Ground state of 3 logarithmic charges on the real line beside 1 fixed charge

3 classical unit charges move on the real line, with the pair energy −ln|x − x′|. Each also has the energy U(x) = x²/2 − 2x − 3 ln|x|, from a displaced harmonic trap and a charge 3 fixed at 0. Find the lowest energy E₀, and how many charges lie on each side of 0.

Bounds, including the cost of any other n, are rounded outwards (lower ones down, upper ones up). Gaps come from the printed bounds.

With the order fixed, and the number n of charges left of 0, every term is convex, so the energy lies above its tangent plane and a stationary point is that sector's minimum. Following Stieltjes, let y = Π(x − x_i). The force on x_i from the other mobile charges is y″/(2y′), and must equal U′ = x − 2 − 3/x. So xy″ + (−2x² + 4x + 6)y′ vanishes at all 3 zeros of y, and is a multiple of y. The leading power fixes the factor as −6x + λ, with λ still free.

Moving −6xy to the left leaves a tridiagonal eigenvalue problem for λ:
1 ↦ 6x
x ↦ 4x² + 4x + 6
x² ↦ 2x³ + 8x² + 14x
x³ ↦ 12x³ + 24x²
The leading minors of λ minus this matrix, by the three-term recursion, are
λ
λ² − 4λ − 36
λ³ − 12λ² − 60λ + 288
λ⁴ − 24λ³ + 36λ² + 1200λ − 1728

The last has 4 real roots. Each gives a y with a different n, as isolating its zeros in interval arithmetic shows, so every sector is covered. Σx and E use the unrounded zeros.
λ | Σx | zeros | n | E, at least
−6.389 | 9.195 | 2.025, 3.044, 4.126 | 0 | −13.742981
1.434 | 5.283 | −1.129, 2.599, 3.813 | 1 | −9.6340
9.899 | 1.05 | −1.52, −0.775, 3.345 | 2 | −1.8674
19.056 | −3.528 | −1.833, −1.119, −0.576 | 3 | 9.7464
Each sector attains its E, so −13.742981 ≤ E₀ ≤ −13.742980, with n = 0. Any other n costs at least 4.1 more. For n = 0, y ≈ x³ − 9.195x² + 27.07x − 25.43.

Cluster bounds, for comparison. Averaging over all subsets of m charges, E is 6/(m(m − 1)) times the mean energy of a subset in the weaker field tU, with t = (m − 1)/2. The same equation gives a subset's minimum. The last column is the gap per pair, relative to the unit coupling.
m | t | best positions | minimum | factor | lower bound | gap
2 | 1/2 | 2.202, 3.925 | −4.84256 | 3 | −14.528 | 26%